Weighted clusters for the spin-1/2 Heisenberg model on the centred pyrochlore lattice, J = (0.4, 1)

Spins 1/2 sit on the infinite centred pyrochlore lattice (an extra site inside every tetrahedron). Its 3D cell has six sites (A1 to A4, B1, B2), and A2(0,1,0) is A2 shifted by (0,1,0) cells. Each cell's 20 bonds form two symmetry classes:
class 1, J₁ = 0.4: A1–A2, A1–A2(0,1,0), A1–A3, A1–A3(1,0,0), A1–A4, A1–A4(0,0,−1), A2–A3, A2–A3(1,−1,0), A2–A4, A2–A4(0,−1,−1), A3–A4, A3–A4(−1,0,−1) (making a connected net)
class 2, J₂ = 1: A1–B1, A1–B2, A2–B1(0,−1,0), A2–B2, A3–B1(−1,0,0), A3–B2, A4–B1(0,0,1), A4–B2 (spokes, making a connected net)
H = Σ J Sᵢ·Sⱼ counts each bond once, with ħ = 1. Bound the ground-state energy per site, e.

Bounds are rounded outwards (lower ones down, upper ones up), and a tiny safety margin can shift even round values. Unless stated otherwise, gaps and percentages come from the printed numbers.

Let c₁, c₂ be the means of ⟨S·S⟩ over each class. Then e = 0.8 c₁ + (4/3)c₂. Adding angular momenta shows c₁ + 2c₂ ≥ −3/4 on a triangle (A1, A2, B2) and 6c₁ + 4c₂ ≥ −3/2 on a 5-site simplex (A1, A2, A3, A4, B2). Multiplying by 0.6 and 1/30 and summing gives e ≥ −0.5000.

Any state bounds e from above. These repeat a unit along the given cell vectors, perhaps with commuting or disjoint gates on top, so that interval arithmetic can evaluate them on the infinite lattice.
optimized unit | repeated by | e ≤
six unentangled spins | (1,0,0) (0,1,0) (0,0,1) | −0.1708
six spins with 20 commuting gates exp(−iθSᶻSᶻ), one a bond, in local axes | (1,0,0) (0,1,0) (0,0,1) | −0.3159
one 16-site and one 8-site cluster | (1,1,1) (1,0,2) (1,−1,−1) | −0.3341
one 12-site cluster joined by two 4-site gates | (1,0,0) (1,−1,1) (0,1,1) | −0.3493

For Anderson's cluster bound, spread one cell's total couplings, 4.8 for c₁ and 8 for c₂, over the matching terms in a cluster, to make an operator W. Averaged over its symmetry copies, ⟨W⟩ = 6e in the ground state, so e ≥ λ/6 for its lowest eigenvalue λ. The weights can be tuned, and other terms added with weights that cancel over equivalent places, since neither changes that average. These are six of 49 clusters tried with tuned weights, each the best trade-off of bound and simplicity in its size range, except III, picked as a weaker contrast:
I, B1 with its four neighbours: B1, A1, A2(0,1,0), A3(1,0,0), A4(0,0,−1)
II, A1 with seven of its eight neighbours: A1, B1, A2(0,1,0), A3(1,0,0), A4(0,0,−1), B2, A3, A4
III, a class-1 tetrahedron with four of its 17 neighbours: A1, A2, A3, A4, B1, B1(−1,0,0), B1(0,−1,0), B1(0,0,1)
IV, A1 with its eight neighbours: A1, B1, B2, A2, A3, A4, A2(0,1,0), A3(1,0,0), A4(0,0,−1)
V, a triangle with its ten neighbours: A1, A2, B2, A3, A4, B1, B1(0,−1,0), A1(0,−1,0), A2(0,1,0), A3(1,0,0), A4(0,0,−1), A3(1,−1,0), A4(0,−1,−1)
VI, a triangle with its ten neighbours and two further sites: A1, A2, B2, A3, A4, B1, B1(0,−1,0), A1(0,−1,0), A2(0,1,0), B1(−1,0,0), B1(0,0,1), A3(1,0,0), A4(0,0,−1), A3(1,−1,0), A4(0,−1,−1)

The table has certified lower bounds on e, with the number of free weights in brackets. The gap is from a row's best bound to the best trial state's energy, relative to that energy's magnitude, 0.3493.
cluster | sites | bonds by class | equal weights | tuned weights | added pair terms | added four-site terms | gap | seconds
I | 5 | 6+4 | −0.4001 | none free | none free | none free | 15% | <0.1
II | 8 | 9+7 | −0.4356 | −0.3986 (9) | −0.3962 (12) | −0.3872 (81) | 11% | 0.4
III | 8 | 6+4 | −1.0267 | none free | none free | none free | 194% | 0.1
IV | 9 | 12+8 | −0.3922 | −0.3857 (2) | none free | −0.3846 (4) | 10% | 0.2
V | 13 | 18+12 | −0.3899 | −0.3811 (10) | −0.3805 (16) | not run | 8.9% | 1
VI | 15 | 18+14 | −0.4617 | −0.3807 (11) | −0.3799 (25) | not run | 8.8% | 25
On VI, tuned weights close 72% of the gap from −0.4617 and added pair terms 0.71%. The 5 sites of I beat the 8 of III by 0.6266.

Number the sites of V from 1 to 13. Each row's terms share its weight evenly.
for | terms | equal weight | mean in a ground state of that W | tuned weight
c₁ | 1–2 | 4/15 | 0.138 | 0.566
c₁ | 1–4, 1–5, 2–4, 2–5 | 16/15 | −0.197 | 1.616
c₁ | 1–9, 2–8 | 8/15 | 0.026 | 0.505
c₁ | 1–10, 1–11, 2–12, 2–13 | 16/15 | 0.099 | 1.011
c₁ | 4–5 | 4/15 | 0.250 | 0.292
c₁ | 8–12, 8–13, 9–10, 9–11 | 16/15 | −0.331 | 0.54
c₁ | 10–11, 12–13 | 8/15 | −0.087 | 0.27
c₂ | 1–3, 2–3 | 4/3 | −0.123 | 2.157
c₂ | 1–6, 2–7 | 4/3 | −0.386 | 1.431
c₂ | 3–4, 3–5 | 4/3 | −0.370 | 1.674
c₂ | 6–9, 7–8 | 4/3 | −0.068 | 0.913
c₂ | 6–10, 6–11, 7–12, 7–13 | 8/3 | −0.259 | 1.825
Equal weights let c₁ be −0.331 on 8–12 but 0.250 on the equivalent 4–5. Tuning gives these two terms the weights 0.14 and 0.29, and both means become −0.050 in a mixture of the tuned W's lowest states. For total Sᶻ = 1/2, 3/2, 5/2, 7/2, 9/2, W's lowest levels are −2.2864, −2.2810, −2.2267, −1.9530, −0.9912, and no other sector goes below the least of them. With these rounded weights, interval Cholesky factorization proves W ≥ −2.2865, so e ≥ −0.3811.

That optimum still tells apart operators that the lattice makes equivalent. Added terms equalize the sets (a), (b) and (c) in turn.
set | added terms | mean just before its turn | weight
(a) | S·S on 1–7, 2–6 | 0.011 | 0.036
(a) | S·S on 3–8, 3–9 | 0.035 | 0.075
(a) | S·S on 3–10, 3–11, 3–12, 3–13 | 0.035 | 0.149
(a) | S·S on 4–6, 4–7, 5–6, 5–7 | 0.042 | −0.26
(b) | S·S on 1–12, 1–13, 2–10, 2–11 | −0.007 | 0.117
(b) | S·S on 4–8, 4–9, 5–8, 5–9 | −0.039 | −0.059
(b) | S·S on 4–11, 4–13, 5–10, 5–12 | −0.045 | −0.058
(c) | S·S on 1–8, 2–9 | −0.077 | 0.059
(c) | S·S on 4–10, 4–12, 5–11, 5–13 | −0.130 | −0.059
The twelve earlier weights are now 0.566, 1.582, 0.529, 1.059, 0.251, 0.542, 0.271, 2.258, 1.405, 1.69, 0.882, 1.765. With this rounding, W ≥ −2.2829, so e ≥ −0.3805, a gain of 0.0006. With unrounded weights, the three steps bring 38%, 14% and 48% of the gain.

The best lower bound is the table's entry for VI with added pair terms, whose certificate isn't printed. So −0.3799 ≤ e ≤ −0.3493, which is 0.1785 to 0.2091 below the unentangled state's −0.1708.
uncertified mean | optimum of cluster VI | best trial state | difference × coefficient in e
c₁ | −0.0523 | −0.0030 | 0.0394
c₂ | −0.2535 | −0.2602 | −0.0089
The last column adds up to 0.0305, which differs from cluster VI's gap of 0.0306 owing to rounding.

Retuning cluster V, without added terms, at other values of J₁ gives these bounds, beside its uncertified means:
J₁ | e ≥ | c₁ | c₂
−0.2 | −0.5730 | 0.23 | −0.36
0 | −0.4824 | 0.22 | −0.36
0.2 | −0.3944 | 0.21 | −0.36
0.6 | −0.4066 | −0.07 | −0.24
0.8 | −0.4387 | −0.09 | −0.22
1.2 | −0.5285 | −0.15 | −0.13
Used as a trial state at another J₁, the original ground state has energy e + (2c₁)(J₁ − 0.4), which can't be below that row's bound. Since e ≤ −0.3493, J₁ = 0.8 gives c₁ ≥ (−0.4387 + 0.3493)/0.8 ≥ −0.112 and J₁ = 0.2 gives c₁ ≤ (−0.3944 + 0.3493)/(−0.4) ≤ 0.113.